Ising model on the layered tetragonal lattice, with J₁, J₂, J₄, J₅, J₆ and J₇

The infinite layered tetragonal lattice consists of the integer points (x, y, z), with metric R² = 2x² + 2y² + 3z². Each site has a spin σ = ±1, and H = Σ J σᵢσⱼ, counting each pair once, with couplings labelled by symmetry class.

class | R² | example | pairs per site
1 | 2 | (0,0,0) to (1,0,0) | 2
2 | 3 | (0,0,0) to (0,0,1) | 1
4 | 5 | (0,0,0) to (1,0,1) | 4
5 | 7 | (0,0,0) to (1,1,1) | 4
6 | 8 | (0,0,0) to (2,0,0) | 2
7 | 10 | (0,0,0) to (2,1,0) | 4

Bound the ground-state energy per site, E₀, for (J₁, J₂, J₄, J₅, J₆, J₇) = (−4, −1, 4, 1, 3, 2), (−8, −8, 1, −4, 7, 7), (4, 2, 2, 1, 1, 1), (10, 9, 4, 1, 5, −2) and (−20, 6, −3, 4, 10, 8).

With spatial averages C = ⟨σᵢσⱼ⟩, the energy per site is E = 2J₁C₁ + J₂C₂ + 4J₄C₄ + 4J₅C₅ + 2J₆C₆ + 4J₇C₇. An inequality that holds in every state of a small cluster can be averaged over all the cluster's symmetry images. That makes it a linear constraint on these moments in any configuration, periodic or not. Below, a, b, c, … are the values on a cluster's sites, in order, and brackets give the classes of their pairs. Each step adds a constraint that the last optimum violates, and minimizes E again. The steps were picked from a wider search, with the final certificate known.

For (−4, −1, 4, 1, 3, 2), E = −8C₁ − C₂ + 16C₄ + 4C₅ + 6C₆ + 8C₇. Term by term, E ≥ −43 at the moments (C₁, C₂, C₄, C₅, C₆, C₇) = (1, 1, −1, −1, −1, −1).
On the triangle a (0,0,0), b (2,0,0), c (1,0,1) [ac, bc in class 4; ab in 6], ⟨(a+b+c)²⟩ = 3 + 4C₄ + 2C₆ ≥ 1, as the sum is odd, so L₁ = 1 + 2C₄ + C₆ ≥ 0. It was −2 at the last optimum; now linear programming gives E ≥ −31 at (1, 1, −1, −1, 1, −1).
On the triangle a (0,0,0), b (2,1,0), c (1,0,1) [ac in 4; bc in 5; ab in 7], (a+b+c)² ≥ 1 gives L₂ = 1 + C₄ + C₅ + C₇ ≥ 0. It was −2; now E ≥ −23 at (1, 1, −1, 1, 1, −1).
On (0,0,0), (1,0,0), (0,0,1) [ab in 1; ac in 2; bc in 4], (b+c−a)² ≥ 1 gives L₃ = 1 − C₁ − C₂ + C₄ ≥ 0. It was −2; now E ≥ −22 at (1, 0, 0, 0, −1, −1).
On (0,0,0), (2,0,0), (1,2,0) [ab in 6; ac, bc in 7], (a+b+c)² ≥ 1 gives L₄ = 1 + C₆ + 2C₇ ≥ 0. It was −2; now E ≥ −21 at (1, −1, −1, 1, 1, −1).
On (0,0,0), (2,0,0), (0,1,0) [ac in 1; ab in 6; bc in 7], (b+c−a)² ≥ 1 gives L₅ = 1 − C₁ − C₆ + C₇ ≥ 0. It was −2; now E ≥ −19 at (1, −1/3, −1/3, −1/3, −1/3, −1/3).
On (0,0,0), (1,0,0), (2,0,0) [ab, bc in 1; ac in 6], (a−b+c)² ≥ 1 gives L₆ = 1 − 2C₁ + C₆ ≥ 0. It was −4/3; now E ≥ −16 at (1/2, 0, −1/2, 0, 0, −1/2).
On a (−1,−1,0), b (0,0,0), c (1,0,0), d (0,1,0), e (0,0,1) [bc, bd in 1; be in 2; ab, cd in a further class 3, with R² = 4; ce, de in 4; ae in 5; ac, ad in 7], ⟨(a−b+c+d+e)²⟩ = 5 − 4C₁ − 2C₂ + 4C₄ + 2C₅ + 4C₇ ≥ 1, so L₇ = 2 − 2C₁ − C₂ + 2C₄ + C₅ + 2C₇ ≥ 0. It was −1; now E ≥ −15 at (1/2, −1, −1/2, 0, 0, −1/2).
The certificate is E + 15 = (9/2)L₁ + L₂ + (1/2)L₄ + L₆ + 3L₇ + 2(1 + C₂), in which no term is negative. From above, a search of periodic cells suggests σ = −1 only where y + 2z ≡ 0, 1 mod 4 (4-site cell). Per cell 2 of 8, 4 of 4, 12 of 16, 8 of 16, 4 of 8 and 12 of 16 pairs are antiparallel, which matches the optimum, so E₀ = −15.
Relative to the ordering energy (a uniformly random configuration’s energy minus this one’s), 15, the gap went 187%, 107%, 53%, 47%, 40%, 27%, 6.7%, 0, and dropping one constraint reopens it to 47% (L₁), 4.4% (L₂), 4.4% (L₄), 13% (L₆) or 6.7% (L₇). For general couplings the multipliers are (J₁ + 6J₄ − 4J₅ + 2J₆ − 2J₇)/4 on L₁, (J₁ − 2J₄ + 12J₅ + 2J₆ − 2J₇)/2 on L₂, (J₁ − 2J₄ − 4J₅ + 2J₆ + 6J₇)/4 on L₄, (4J₅ + 2J₆ − J₁ − 2J₄ − 2J₇)/2 on L₆, (2J₄ + 2J₇ − J₁ − 4J₅ − 2J₆)/2 on L₇ and (2J₂ + 2J₄ + 2J₇ − J₁ − 4J₅ − 2J₆)/2 on (1 + C₂). Varying J₅ alone, the proof holds for 5/6 ≤ J₅ ≤ 3/2. Above 3/2 the structure is beaten by σ = −1 only where z ≡ 0 mod 2 (2-site cell), with moments (1, −1, −1, −1, 1, 1).

For (−8, −8, 1, −4, 7, 7), E = −16C₁ − 8C₂ + 4C₄ − 16C₅ + 14C₆ + 28C₇. With L₁ to L₇, E ≥ −44 at (1/2, 1, 1/2, 1, 0, −1/2).
On the sites of L₂, (a+b−c)² ≥ 1 gives L₈ = 1 − C₄ − C₅ + C₇ ≥ 0. It was −1; now E ≥ −40 at (1/2, 0, −1/2, 1, 0, −1/2).
On (0,0,0), (2,0,0), (1,1,1) [ac, bc in 5; ab in 6], (a+b−c)² ≥ 1 gives L₉ = 1 − 2C₅ + C₆ ≥ 0. It was −1; now E ≥ −34 at (1/2, 1/2, 0, 1/2, 0, −1/2).
On a (−1,0,0), b (0,0,0), c (1,0,0), d (0,0,1), e (0,1,1) [ab, bc, de in 1; bd in 2; ad, be, cd in 4; ae, ce in 5; ac in 6], ⟨(a−b+c+d−e)²⟩ = 5 − 6C₁ − 2C₂ + 6C₄ − 4C₅ + 2C₆ ≥ 1, so L₁₀ = 2 − 3C₁ − C₂ + 3C₄ − 2C₅ + C₆ ≥ 0. It was −1; now E ≥ −94/3 at (1/3, 1, 1/3, 1/3, −1/3, −1/3).
The certificate is E + 94/3 = (10/3)L₃ + (28/3)L₄ + (4/3)L₆ + (28/3)L₈ + (10/3)L₁₀ + (4/3)(1 − C₂). Take σ = −1 only where x − y ≡ 0, 1, 2 mod 6 (6-site cell). Per cell 4 of 12, 0 of 6, 8 of 24, 8 of 24, 8 of 12 and 16 of 24 pairs are antiparallel, which matches the optimum, so E₀ = −94/3.
Relative to the ordering energy, 94/3, the gap went 40%, 28%, 8.5%, 0, and dropping one constraint reopens it to 1.6% (L₃), 34% (L₄), 8.5% (L₆), 15% (L₈) or 8.5% (L₁₀). For general couplings the multipliers are (2J₄ + 8J₅ + 10J₇ − 5J₁ − 10J₆)/3 on L₃, (J₁ + 2J₄ + 2J₅ + 2J₆ + 4J₇)/3 on L₄, (2J₅ + 2J₆ − 2J₁ − 4J₄ − 2J₇)/3 on L₆, (4J₇ − 2J₁ − 4J₄ − 4J₅ − 4J₆)/3 on L₈, (J₁ + 2J₄ − 4J₅ + 2J₆ − 2J₇)/3 on L₁₀ and (4J₁ − 3J₂ − 4J₄ − 4J₅ + 8J₆ − 8J₇)/3 on (1 − C₂). Varying J₂ alone, the proof holds for J₂ ≤ −20/3.

For (4, 2, 2, 1, 1, 1), E = 8C₁ + 2C₂ + 8C₄ + 4C₅ + 2C₆ + 4C₇. With L₁ to L₁₀, E ≥ −16 at (−1, −1, −1, −1, 1, 1).
On (0,0,0), (0,1,0), (1,0,1) [ab in 1; ac in 4; bc in 5], (a+b+c)² ≥ 1 gives L₁₁ = 1 + C₁ + C₄ + C₅ ≥ 0. It was −2, but (−1, −1, −1, 1, 1, −1) still reaches −16.
On the sites of L₃, (a+b+c)² ≥ 1 gives L₁₂ = 1 + C₁ + C₂ + C₄ ≥ 0. It was −2; now E ≥ −12 at (−1, 1, −1, 1, 1, −1).
The certificate is E + 12 = L₁ + 2L₂ + L₄ + 2L₁₁ + 2L₁₂ + 4(1 + C₁). Take σ = −1 only where x + y ≡ 0 mod 2 (2-site cell). Per cell 4 of 4, 0 of 2, 8 of 8, 0 of 8, 0 of 4 and 8 of 8 pairs are antiparallel, which matches the optimum, so E₀ = −12.
Relative to the ordering energy, 12, the gap went 33%, 33%, 0, and dropping one constraint reopens it to 17% (L₄), 17% (L₁₁) or 33% (L₁₂). Dropping just L₁ or L₂ costs nothing. The simpler choice of σ = +1 everywhere has moments (1, 1, 1, 1, 1, 1), so the certificate's nonzero terms are L₁ = 4, L₂ = 4, L₄ = 4, L₁₁ = 4, L₁₂ = 4 and 1 + C₁ = 2, and it lies 4 + 2·4 + 4 + 2·4 + 2·4 + 4·2 = 40 above the lower bound.

For (10, 9, 4, 1, 5, −2), E = 20C₁ + 9C₂ + 16C₄ + 4C₅ + 10C₆ − 8C₇. With L₁ to L₁₂, E ≥ −38 at (−1, 0, 0, 0, −1, 1).
On the sites of L₆, (a+b+c)² ≥ 1 gives L₁₃ = 1 + 2C₁ + C₆ ≥ 0. It was −2; now E ≥ −31 at (0, −1, 0, −1, −1, 1).
On the sites of L₄, (a+b−c)² ≥ 1 gives L₁₄ = 1 + C₆ − 2C₇ ≥ 0. It was −2; now E ≥ −23 at (0, −1, 0, −1, −1, 0).
On the sites of L₉, (a+b+c)² ≥ 1 gives L₁₅ = 1 + 2C₅ + C₆ ≥ 0. It was −2; now E ≥ −67/3 at (−1/3, −1/3, −1/3, −1/3, −1/3, 1/3).
On the sites of L₁₀, ⟨(a+b+c+d+e)²⟩ = 5 + 6C₁ + 2C₂ + 6C₄ + 4C₅ + 2C₆ ≥ 1, so L₁₆ = 2 + 3C₁ + C₂ + 3C₄ + 2C₅ + C₆ ≥ 0. It was −4/3; now E ≥ −21 at (−1, 1, −1, 1, 1, 1).
On the sites of L₇, ⟨(b+c+d+e−a)²⟩ = 5 + 4C₁ + 2C₂ + 4C₄ − 2C₅ − 4C₇ ≥ 1, so L₁₇ = 2 + 2C₁ + C₂ + 2C₄ − C₅ − 2C₇ ≥ 0. It was −4; now E ≥ −97/5 at (−1/5, −3/5, −1/5, 1/5, −3/5, 1/5).
On a (1,−1,0), b (0,0,0), c (1,0,0), d (2,0,0), e (0,1,0), f (2,1,0), g (1,0,1) [ac, bc, be, cd, df in 1; cg in 2; ab, ad, ce, cf in 3; ag, bg, dg in 4; eg, fg in 5; bd, ef in 6; ae, af, bf, de in 7], ⟨(a+b+c+d−e−f+g)²⟩ = 7 + 2C₁ + 2C₂ + 6C₄ − 4C₅ + 4C₆ − 8C₇ ≥ 1, so L₁₈ = 3 + C₁ + C₂ + 3C₄ − 2C₅ + 2C₆ − 4C₇ ≥ 0. It was −4/5; now E ≥ −19 at (0, −1, 0, 0, −1, 0).
The certificate is E + 19 = (1/2)L₉ + (11/2)L₁₂ + (5/2)L₁₃ + 3L₁₄ + 3L₁₆ + (1/2)L₁₈. Take σ = −1 only where x − y + 2z ≡ 0, 1 mod 4 (4-site cell). Per cell 4 of 8, 4 of 4, 8 of 16, 8 of 16, 8 of 8 and 8 of 16 pairs are antiparallel, which matches the optimum, so E₀ = −19.
Relative to the ordering energy, 19, the gap went 100%, 63%, 21%, 18%, 11%, 2.1%, 0, and dropping one constraint reopens it to 4.2% (L₁₂), 21% (L₁₃), 7.0% (L₁₄), 18% (L₁₆) or 2.1% (L₁₈). Dropping just L₉ costs nothing. As C₇ = (1/2)L₉ − (1/4)L₁₃ + (1/4)L₁₆ − (1/4)L₁₈, any configuration within ε of E₀ has −(1/2)ε ≤ C₇ ≤ ε.

For (−20, 6, −3, 4, 10, 8), E = −40C₁ + 6C₂ − 12C₄ + 16C₅ + 20C₆ + 32C₇. With L₁ to L₁₈, E ≥ −62 at (1/2, −1, 1, −1/2, 0, −1/2).
On the sites of L₁₁, (b+c−a)² ≥ 1 gives L₁₉ = 1 − C₁ − C₄ + C₅ ≥ 0. It was −1; now E ≥ −50 at (1/2, −1, 0, −1/2, 0, −1/2).
On the sites of L₃, (a−b+c)² ≥ 1 gives L₂₀ = 1 − C₁ + C₂ − C₄ ≥ 0. It was −1/2; now E ≥ −47 at (1/2, −1/2, 0, −1/2, 0, −1/2).
On a (0,−1,0), b (0,0,0), c (2,0,0), d (0,1,0), e (1,0,1) [ab, bd in 1; be, ce in 4; ae, de in 5; ad, bc in 6; ac, cd in 7], ⟨(a−b+c+d+e)²⟩ = 5 − 4C₁ + 4C₅ + 4C₇ ≥ 1, so L₂₁ = 1 − C₁ + C₅ + C₇ ≥ 0. It was −1/2; now E ≥ −42 at (1/2, 0, 1/2, 0, 0, −1/2).
On a (0,0,0), b (1,0,0), c (2,0,0), d (0,0,1), e (1,0,1) [ab, bc, de in 1; ad, be in 2; ae, bd, ce in 4; ac in 6; cd in a further class 8, with R² = 11], ⟨(a−b+c+d−e)²⟩ = 5 − 6C₁ + 4C₂ − 6C₄ + 2C₆ + 2C₈ ≥ 1, so 2 − 3C₁ + 2C₂ − 3C₄ + C₆ + C₈ ≥ 0. On a (−1,0,0), b (0,0,0), c (1,0,0), d (0,2,0), e (0,0,1) [ab, bc in 1; be in 2; ae, ce in 4; ac, bd in 6; ad, cd in 7; de in 8], ⟨(a−b+c+d−e)²⟩ = 5 − 4C₁ + 2C₂ − 4C₄ + 4C₇ − 2C₈ ≥ 1, so 2 − 2C₁ + C₂ − 2C₄ + 2C₇ − C₈ ≥ 0. Adding these two cancels C₈ and leaves L₂₂ = 4 − 5C₁ + 3C₂ − 5C₄ + C₆ + 2C₇ ≥ 0. It was −2; now E ≥ −118/3 at (1/3, 1/9, 1/3, −1/3, −1/3, −1/3).
On a (−1,0,0), b (0,0,0), c (1,0,0), d (0,−1,1), e (0,1,1) [ab, bc in 1; bd, be in 4; ad, ae, cd, ce in 5; ac, de in 6], ⟨(a−b+c+d+e)²⟩ = 5 − 4C₁ − 4C₄ + 8C₅ + 4C₆ ≥ 1, so L₂₃ = 1 − C₁ − C₄ + 2C₅ + C₆ ≥ 0. It was −2/3; now E ≥ −38 at (1/2, 2/3, 1/2, 0, 0, −1/2).
The certificate is E + 38 = 8L₄ + 8L₆ + 12L₂₁ + 2L₂₂ + 2L₂₃. Take σ = −1 only where x − y + 3z ≡ 0, 1, 2 mod 6 (6-site cell). Per cell 4 of 12, 6 of 6, 16 of 24, 16 of 24, 8 of 12 and 16 of 24 pairs are antiparallel, and the moments are (1/3, −1, −1/3, −1/3, −1/3, −1/3), so E₀ = −38.
Relative to the ordering energy, 38, the gap went 63%, 32%, 24%, 11%, 3.5%, 0, and dropping one constraint reopens it to 42% (L₄), 11% (L₆), 7.9% (L₂₁), 11% (L₂₂) or 3.5% (L₂₃). The simpler choice of σ = −1 only where y + 2z ≡ 0, 1 mod 4 (4-site cell) has moments (1/2, −1, −1/2, 0, 0, −1/2), so the certificate's nonzero term is L₂₃ = 1, and it lies 2·1 = 2 above the lower bound.

The searches whose results were kept took 1 s.